Casimir bounds for Fe₇ as a ring of 7 with second-neighbour bonds

All 7 sites are Fe³⁺ (s = 5/2). H = Σ J Sᵢ·Sⱼ over 14 bonds (model values, cm⁻¹):
J = 60 on 1–3, 1–6, 2–4, 2–7, 3–5, 4–6, 5–7
J = 40 on 1–2, 1–7, 2–3, 3–4, 4–5, 5–6, 6–7
Bound E₀, the lowest of its 279,936 energies, by splitting H into solvable pieces.

Bounds are rounded outwards (lower ones down, upper ones up). Gaps, the slack and its shares come from the printed numbers.

If H is a sum of pieces, E₀ is at least the sum of their lowest eigenvalues. S(A) sums the spins on the sites A, so S(A)² = Σ s(s+1) + 2Σ Sᵢ·Sⱼ. Two such spins of sizes a and b, coupled to c (written a ⊗ b → c), have S(A)·S(B) = [c(c+1) − a(a+1) − b(b+1)]/2. Images are under the 14 symmetries generated by (2 7)(3 6)(4 5) and (1 2 3 4 5 6 7).

Minimizing each bond, E₀ ≥ −7×40×(5/2)×(5/2 + 1) − 7×60×(5/2)×(5/2 + 1) = −6125. That would need S₁·S(2,3,6,7) = −4×8.75 = −35, below its minimum −27.5.

A star is a site with some of its neighbours. A linear program shares the couplings among stars:
  10 S₁·S(2,3,6,7) ≥ −10×(5/2)×(10 + 1) = −275 [7 images]
  10 S₁·S(2,3,6) ≥ −10×(5/2)×(15/2 + 1) = −212.5 [14 images]
Pairs in several pieces get their full J: 4×10 = 40 on 1–2; 6×10 = 60 on 1–3 (and pairs equivalent by symmetry). So E₀ ≥ −7×275 − 14×212.5 = −4900. No weights do better: ⟨Sᵢ·Sⱼ⟩ = −6.25 on 1–2, 1–7, 2–3, 3–4, 4–5, 5–6, 6–7; −7.5 on 1–3, 1–6, 2–4, 2–7, 3–5, 4–6, 5–7 obeys all such inequalities at this energy. But it makes S(1,2,3)² = 26.25 + 2×(−2×6.25 − 7.5) = −13.75, below its minimum 0.75.

Adding triangles:
  20 S₁·S(3,6) ≥ −20×(5/2)×(5 + 1) = −300; likewise S₂·S(4,7), S₃·S(1,5), S₄·S(2,6), S₅·S(3,7), S₆·S(1,4) and S₇·S(2,5)
  10 S(1,2,3)² ≥ 10×(1/2)×(3/2) = 7.5; likewise S(1,2,7)², S(1,6,7)², S(2,3,4)², S(3,4,5)², S(4,5,6)² and S(5,6,7)²
Pairs in several pieces get their full J: 2×20 = 40 on 1–2; 3×20 = 60 on 1–3 (and pairs equivalent by symmetry). Subtract the squares' s(s+1) terms, 210×8.75 = 1837.5. So E₀ ≥ −7×300 + 7×7.5 − 1837.5 = −3885. Bicliques such as S(1,4)·S(2,3,6) gain nothing.

S(A)², S(B)² and S(A)·S(B) commute, so mixed pieces are solvable too, bonded or not:
  (1130/79) S(1…7)² ≥ (1130/79)×(1/2)×(3/2) = 1695/158
  (1240/79) S₁·S(3,6) + (310/79) S(3,6)² is least at 5/2 ⊗ 5 → 5/2: (1240/79)×(−15) + (310/79)×30 = −9300/79 [7 images]
  −(1440/79) S₁·S(4,5) + (450/79) S(4,5)² is least at 5/2 ⊗ 4 → 13/2: −(1440/79)×10 + (450/79)×20 = −5400/79 [7 images]
Pairs in several pieces get their full J: 2260/79 + 900/79 = 40 on 1–2; 2260/79 + 2×1240/79 = 60 on 1–3; 2260/79 + 620/79 − 2×1440/79 = 0 on 1–4 (and pairs equivalent by symmetry). Subtract the squares' s(s+1) terms, (18550/79)×(35/4) = 324625/158. So E₀ ≥ 1695/158 − 7×9300/79 − 7×5400/79 − 324625/158 = −264365/79.

Any state's mean energy bounds E₀ from above. A collinear state with 2, 3, 6 down frustrates 1–7, 2–3, 4–5, 5–7 and gives −6×375 − 4×250 + 3×250 + 375 = −2125. In a coupled state Sᵢ acts as gᵢS(A) (projection theorem), with g = 1 at first. Joining A to B adds the energy K times the product S(A)·S(B), where K = Σ J gᵢgⱼ over the bonds between them:
  Align S(1,5) to 5: g = 1/2.
  Align S(2,6) to 5: g = 1/2.
  S(1,5) with S₃, 5 ⊗ 5/2 → 5/2: product (8.75 − 30 − 8.75)/2 = −15, K = 2×60×(1/2) = 60, energy −900; g scales by (30 − 15)/8.75 = 12/7 and −5/7.
  S(2,6) with S₄, 5 ⊗ 5/2 → 5/2: product (8.75 − 30 − 8.75)/2 = −15, K = 2×60×(1/2) = 60, energy −900; g scales by (30 − 15)/8.75 = 12/7 and −5/7.
  S(1,3,5) with S(2,4,6), 5/2 ⊗ 5/2 → 3: product (12 − 8.75 − 8.75)/2 = −2.75, K = 2×40×(6/7)×(6/7) + 60×(6/7)×(6/7) + 2×40×(−5/7)×(6/7) + 40×(−5/7)×(−5/7) = 520/7, energy −1430/7; g scales by 1/2 and 1/2.
  S(1…6) with S₇, 3 ⊗ 5/2 → 1/2: product (0.75 − 12 − 8.75)/2 = −10, K = 2×40×(3/7) + 2×60×(3/7) = 600/7, energy −6000/7.
So E₀ ≤ −2×900 − 1430/7 − 6000/7 = −20030/7, with S = 1/2.

method | certified E₀ | relative gap to −3233.7
14 bonds | ≥ −6125.0 | 89%
+ 77 stars | ≥ −4900.0 | 52%
+ 7 triangles | ≥ −3885.0 | 20%
+ 21 bicliques | ≥ −3885.0 | 20%
15 pieces as above | ≥ −3346.4 | 3.5%
SDP, ⟨O†O⟩ ≥ 0 for O linear in the spins (3 moments, <0.1 s) | ≥ −3856.3 | 19%
SDP, O quadratic (27 moments, <0.1 s) | ≥ −3283.7 | 1.5%
collinear | ≤ −2125.0 | 34%
coupled | ≤ −2861.4 | 12%
matrix-product state (54 multiplets kept, S = 1/2, 0.7 s) | ≤ −3233.7 | 0

Uncertified ⟨Sᵢ·Sⱼ⟩, averaged over images, in the matrix-product state (coupled state in brackets): −1.58 (−1.52) on 1–2, −6.65 (−5.80) on 1–3. The last split's slack, −3233.7 + 3346.4 = 112.7, divides among its pieces by how far their means in that state (from unrounded correlations) exceed their minima:
piece | mean | minimum | share with images
(1240/79) S₁·S(3,6) + (310/79) S(3,6)² | −109.4 | −9300/79 | 52%
−(1440/79) S₁·S(4,5) + (450/79) S(4,5)² | −60.6 | −5400/79 | 48%
(1130/79) S(1…7)² | 1695/158 | 1695/158 | 0%